Choosing moments to bound the energy of pentadienal in the Hubbard model

The molecule is C₅H₆O, with the SMILES C=CC=CC=O. Its six heavy atoms, numbered in that order, have one π orbital each, and the five bonds are 1–2–3–4–5–6. The Hamiltonian is H = −t Σ hᵢⱼ + Σ εᵢnᵢ + U Σ nᵢ↑nᵢ↓, where hᵢⱼ = Σσ (c†ᵢσ cⱼσ + h.c.) hops along a bond. Here t = 1 and U = 1, so energies are in units of t. The site energy εᵢ is −1 on oxygen 6, and 0 elsewhere.

E₀ is the lowest energy of this finite lattice model with six π electrons. Which of nine families of constraints raise a lower bound on it most cheaply?

Bounds are rounded outwards (lower ones down, upper ones up). Unless stated otherwise, gaps and percentages come from the printed numbers.

The Hückel levels are −1.942, −1.497, −0.709, 0.241, 1.136 and 1.771, so six free electrons close a shell below a gap of 0.950, at a total of −8.30. With the interaction, the best determinant found gives E₀ ≤ −6.70979, and a Lanczos vector of spin 0 over 400 determinants gives E₀ ≤ −6.82726. Their difference, 0.11747, serves as the correlation energy.

A ground state makes the matrix ⟨A†B⟩ positive semidefinite for A, B in any list of operators, and has ⟨A†(Σnᵢ − 6)⟩ = 0, so the least ⟨H⟩ under these conditions is a lower bound. The first list has 1, cᵢσ, nᵢ, nᵢ↑nᵢ↓, cᵢ↑cᵢ↓, the spins Sᵢ and their adjoints. Averaging over spin rotations leaves 117 unknown moments, and the bound is −7.98792. No state has the optimal moments found. They make atom 2 empty, single and double with probabilities p₀ = 0.000, p₁ = 1.000 and p₂ = 0.000, for which Cauchy–Schwarz limits √(⟨h₁₂⟩² + ⟨h₂₃⟩²) to √(8p₁)(√p₀ + √p₂) = 0.00, yet they have √(1.742² + 0.967²) = 1.99.

At atom 2 the equations of motion are
  [c₂↑, H] = −c₁↑ − c₃↑ + n₂↓c₂↑,
  [n₂↓c₂↑, H] = n₂↓c₂↑ − (n₂↓c₁↑ − S⁻₂c₁↓ + c†₁↓c₂↑c₂↓) − (n₂↓c₃↑ − S⁻₂c₃↓ + c†₃↓c₂↑c₂↓).
They suggest some of these nine candidates, each taken together with adjoints, spin-rotated images and i ↔ j:
- Hubbard operators: nᵢ↓cᵢ↑ on the 6 atoms
- bond hops: c†ᵢσ cⱼσ′ on the 5 bonds
- spin-dressed electrons: Sᶻᵢcⱼ↑ + S⁻ᵢcⱼ↓ on the 5 bonds
- charge-dressed electrons: nᵢcⱼ↑ on the 5 bonds
- exchange operators: Sᵢ·Sⱼ on the 5 bonds
- spin-dressed Hubbard operators: Sᶻᵢ(nⱼ↓ − ½)cⱼ↑ + S⁻ᵢ(nⱼ↑ − ½)cⱼ↓ on the 5 bonds
- distant spin dressings: Sᶻᵢcₖ↑ + S⁻ᵢcₖ↓ on the 4 pairs i, k two bonds apart
- three-site operators: the spin-½ parts of c†cc, one factor per atom, on the 4 connected triples
- two-site density matrices: ρ ⪰ 0 on the 5 bonds

Each round tries every candidate left. The table gives the share of the remaining gap that it closes, and in brackets the moments that it adds. Of those that close at least 2% and a third of the round's largest share, the best per added moment is kept. A row ends when its family is kept. We stop after six rounds. Figures for sets whose bounds aren't printed use unrounded values.

candidate | round 1 | round 2 | round 3 | round 4 | round 5 | round 6
Hubbard operators | 94% (45) | 90% (30)
bond hops | 92% (106) | 86% (96) | 11% (96) | 33% (84) | 15% (70) | 12% (70)
spin-dressed electrons | 0% (91) | 65% (76) | 61% (116)
charge-dressed electrons | 60% (91) | 40% (76) | 31% (116) | 34% (168) | 30% (196) | 21% (252)
exchange operators | 0% (50) | 0% (50) | 0% (50) | 0% (50) | 0% (42) | 0% (30)
spin-dressed Hubbard operators | 0% (107) | 28% (92) | 23% (116) | 51% (148) | 58% (194)
distant spin dressings | 0% (66) | 10% (66) | 40% (86) | 61% (128)
three-site operators | 0% (261) | 12% (261) | 21% (345) | 61% (486) | 74% (557) | 73% (671)
two-site density matrices | 43% (15)

round | added | moments | largest block | seconds for the kept set | E₀ ≥ | gap/correlation energy
1 | two-site density matrices | 132 | 12 | 0.1 | −7.48354 | 559%
2 | Hubbard operators | 162 | 12 | 0.1 | −6.89078 | 54%
3 | spin-dressed electrons | 278 | 22 | 0.2 | −6.85191 | 21%
4 | distant spin dressings | 406 | 30 | 0.4 | −6.83698 | 8.3%
5 | spin-dressed Hubbard operators | 600 | 40 | 0.7 | −6.83137 | 3.5%
6 | three-site operators | 1271 | 64 | 3.8 | −6.82839 | 0.96%

The spin-dressed electrons work together with the two-site density matrices: they raise the bound by under 0.001 in round 1, but by 0.429 in round 2. Once the Hubbard operators are in, the gain from bond hops falls from 0.565 to 0.007. Leaving one family out of the final set multiplies its gap by 1.25 (two-site density matrices), 100 (Hubbard operators), 8.2 (spin-dressed electrons), 5.2 (distant spin dressings), 2.3 (spin-dressed Hubbard operators) and 3.6 (three-site operators).

Here are some uncertified moments of the optima found, beside the trial state's. Spin correlations are left out where the energy needn't fix them yet.

moment | round 1 | round 2 | round 6 | trial state
⟨n₁⟩ | 0.997 | 0.922 | 0.922 | 0.922
⟨n₂⟩ | 1.003 | 0.978 | 0.987 | 0.988
⟨n₃⟩ | 0.972 | 0.904 | 0.894 | 0.893
⟨n₄⟩ | 1.011 | 1.000 | 1.007 | 1.007
⟨n₅⟩ | 0.829 | 0.810 | 0.795 | 0.795
⟨n₁↑n₁↓⟩ | 0.092 | 0.130 | 0.156 | 0.157
⟨n₂↑n₂↓⟩ | 0.095 | 0.191 | 0.203 | 0.204
⟨n₃↑n₃↓⟩ | 0.057 | 0.144 | 0.162 | 0.163
⟨n₄↑n₄↓⟩ | 0.078 | 0.183 | 0.215 | 0.216
⟨n₅↑n₅↓⟩ | 0.040 | 0.128 | 0.127 | 0.127
⟨h₁₂⟩ | 1.560 | 1.653 | 1.689 | 1.691
⟨h₂₃⟩ | 1.227 | 1.010 | 0.968 | 0.966
⟨h₃₄⟩ | 1.367 | 1.450 | 1.506 | 1.507
⟨h₄₅⟩ | 1.151 | 1.047 | 1.020 | 1.019
⟨h₅₆⟩ | 1.574 | 1.552 | 1.568 | 1.569
⟨S₁·S₂⟩ | – | – | −0.348 | −0.348
⟨S₂·S₃⟩ | – | – | −0.108 | −0.107
⟨S₃·S₄⟩ | – | – | −0.269 | −0.269
⟨S₄·S₅⟩ | – | – | −0.116 | −0.115

The mean occupations per one-electron orbital, each rounded on its own, are:

level | round 1 | round 2 | round 6 | trial state
−1.942 | 1.981 | 1.987 | 1.984 | 1.984
−1.497 | 1.931 | 1.979 | 1.979 | 1.980
−0.709 | 1.941 | 1.885 | 1.953 | 1.954
0.241 | 0.136 | 0.128 | 0.052 | 0.050
1.136 | 0.005 | 0.014 | 0.019 | 0.019
1.771 | 0.005 | 0.007 | 0.013 | 0.012

With the multipliers checked in interval arithmetic, the families kept give −6.82839 ≤ E₀ ≤ −6.82726. For other values of U, here is the bracket with the first list and Hubbard operators, and the share of it that one more family closes.

U | 2 | 4 | 8 | 16
E₀ ≤ | −5.659 | −4.127 | −2.774 | −1.922
E₀ ≥ | −5.856 | −4.533 | −3.201 | −2.205
bond hops | 15% | 21% | 12% | 5%
spin-dressed electrons | 58% | 60% | 62% | 64%
charge-dressed electrons | 22% | 22% | 22% | 17%
exchange operators | 0% | 0% | 0% | 0%
spin-dressed Hubbard operators | 21% | 37% | 66% | 68%
distant spin dressings | 37% | 33% | 22% | 10%
three-site operators | 18% | 20% | 12% | 5%
two-site density matrices | 0.3% | 0% | 0% | 0%